Sharing the kinetic energy among the terms of the potential −1/r^(3/2) − 0.25/r + 4r² + r³ in two dimensions

In the continuum in two dimensions, H = −∇² + V(r) (ħ = 1, mass ½), with V(r) = −1/r^(3/2) − 0.25/r + 4r² + r³. Bound the lowest level E for |m| = 1, |m| = 2 and |m| = 4 by splitting H into four one-term problems. Errors, in brackets, are relative to the kinetic energy.

Bounds are rounded outwards (lower ones down, upper ones up), and the scaled levels ε are rounded down. Errors come from the printed numbers.

Give each term a share x of T = −∇². The lowest level of a sum is at least the sum of the lowest levels, which by scaling are ε/x³ for −1/r^(3/2), 0.0625ε/x for −0.25/r, 2√x ε for 4r² and x^(3/5) ε for r³. Each ε is the level for coefficients of unit size. It depends on λ, where the centrifugal term is (λ² − ¼)/r². For −1/r, ε = −1/(1 + 2λ)². For r², ε = 2 + 2λ. Validated node counts bound ε from below in the other cases. The best shares make ⟨T⟩ equal in the pieces' own ground states. Next, λ²/r² can have its own shares y, so that a piece's kinetic part is proportional to x(−d²/dr² − 1/(4r²)) + yλ²/r², and its own λ is λ√(y/x). The best y make the pieces agree on ⟨1/r²⟩ too. Moments are uncertified, as is a piece's slack, which is its energy in the true state minus its lowest level. Errors are measured from the middle of the true level's interval.

For |m| = 1, λ = 1, and the true level has 6.7708 < E < 6.7709, ⟨T⟩ ≈ 5.69 and ⟨1/r²⟩ ≈ 3.16. With ε = −0.0178006, −1/9, 4 and 4.78991, equal shares give −1.139 − 0.028 + 4.000 + 2.085, or E ≥ 4.91 (33%), and ⟨T⟩ ≈ 13.7, 0.111, 8.00 and 5.00. Shares 0.31, 0.0347, 0.4803 and 0.175 give −0.598 − 0.200 + 5.544 + 1.683, or E ≥ 6.42 (6.2%), with ⟨T⟩ ≈ 5.78, 5.77, 5.77 and 5.77, and ⟨1/r²⟩ ≈ 4.32, 3.84, 2.89 and 2.76. With both kinds of share:
term | x | y | own λ | ε | level | ⟨1/r²⟩ | share of slack
−1/r^(3/2) | 0.085 | 0.4351 | 2.2625 | −0.000332447 | −0.5413 | 3.24 | 70%
−0.25/r | 0.019 | 0.0459 | 1.5543 | −0.0592408 | −0.1949 | 3.21 | 10%
4r² | 0.636 | 0.387 | 0.78006 | 3.56011 | 5.6783 | 3.21 | 6%
r³ | 0.26 | 0.132 | 0.71253 | 4.01146 | 1.7877 | 3.21 | 14%
This sums to E ≥ 6.729 (0.74%), so y removes 88% of the error. The radial function r exp(−½(r/b)²) has ⟨H⟩ ≈ 2/b² − 0.906402/b^(3/2) − 0.221557/b + 8b² + 3.32335b³. At b = 0.598 that is 5.5928 − 1.9601 − 0.3705 + 2.8608 + 0.7107, so E ≤ 6.834 (1.1%). The radial function r exp(−½(r/b)^1.7) has ⟨H⟩ ≈ 1.41943/b² − 0.7348/b^(3/2) − 0.191344/b + 11.3947b² + 5.78213b³. At b = 0.5 that is 5.6777 − 2.0783 − 0.3827 + 2.8487 + 0.7228, so E ≤ 6.789 (0.32%).

For |m| = 2, λ = 2, and the true level has 12.36979 < E < 12.36980, ⟨T⟩ ≈ 7.76 and ⟨1/r²⟩ ≈ 1.31. With ε = −0.000628446, −0.04, 6 and 7.64711, equal shares give −0.040 − 0.010 + 6.000 + 3.329, or E ≥ 9.27 (40%), and ⟨T⟩ ≈ 0.483, 0.0400, 12.0 and 7.99. Shares 0.125, 0.0179, 0.5921 and 0.265 give −0.322 − 0.140 + 9.234 + 3.447, or E ≥ 12.21 (2.1%), with ⟨T⟩ ≈ 7.72, 7.80, 7.80 and 7.80, and ⟨1/r²⟩ ≈ 1.65, 1.56, 1.30 and 1.26. With both kinds of share:
term | x | y | own λ | ε | level | ⟨1/r²⟩
−1/r^(3/2) | 0.021 | 0.157 | 5.4685 | −0.00000271378 | −0.293033 | 1.32
−0.25/r | 0.0063 | 0.0226 | 3.7880 | −0.0135964 | −0.134885 | 1.32
4r² | 0.6427 | 0.5764 | 1.8940 | 5.78806 | 9.280410 | 1.32
r³ | 0.33 | 0.244 | 1.7198 | 6.82534 | 3.509398 | 1.32
This sums to E ≥ 12.3618 (0.10%), so y removes 95% of the error. The radial function r² exp(−½(r/b)^1.9) has ⟨H⟩ ≈ 2.662533/b² − 0.523523/b^(3/2) − 0.157456/b + 13.53114b² + 6.99957b³. At b = 0.586 that is 7.75354 − 1.16705 − 0.26870 + 4.64654 + 1.40852, so E ≤ 12.3729 (0.040%).

For |m| = 4, λ = 4, and the true level has 22.64731 < E < 22.64732, ⟨T⟩ ≈ 12.8 and ⟨1/r²⟩ ≈ 0.639. With ε = −0.0000155487, −1/81, 10 and 13.8888, equal shares give −0.001 − 0.003 + 10.00 + 6.05, or E ≥ 16.0 (52%), and ⟨T⟩ ≈ 0.0119, 0.0123, 20.0 and 14.5. Shares 0.0437, 0.00776, 0.60854 and 0.34 give −0.1863 − 0.0994 + 15.6018 + 7.2703, or E ≥ 22.586 (0.48%), with ⟨T⟩ ≈ 12.8, 12.8, 12.8 and 12.8, and ⟨1/r²⟩ ≈ 0.735, 0.712, 0.641 and 0.628. With both kinds of share:
term | x | y | own λ | ε | level | ⟨1/r²⟩
−1/r^(3/2) | 0.006 | 0.0497 | 11.512 | −0.0000000378052 | −0.175024 | 0.641
−0.25/r | 0.0022 | 0.00893 | 8.0589 | −0.00341277 | −0.096954 | 0.639
4r² | 0.6018 | 0.61237 | 4.0350 | 10.0699 | 15.623605 | 0.639
r³ | 0.39 | 0.329 | 3.6739 | 12.8315 | 7.293168 | 0.639
This sums to E ≥ 22.6447 (0.020%), so y removes 96% of the error. The radial function r⁴ exp(−½(r/b)²) has ⟨H⟩ ≈ 5/b² − 0.345212/b^(3/2) − 0.121164/b + 20b² + 11.9952b³. At b = 0.625 that is 12.80000 − 0.69866 − 0.19386 + 7.81250 + 2.92852, so E ≤ 22.6485 (0.0093%).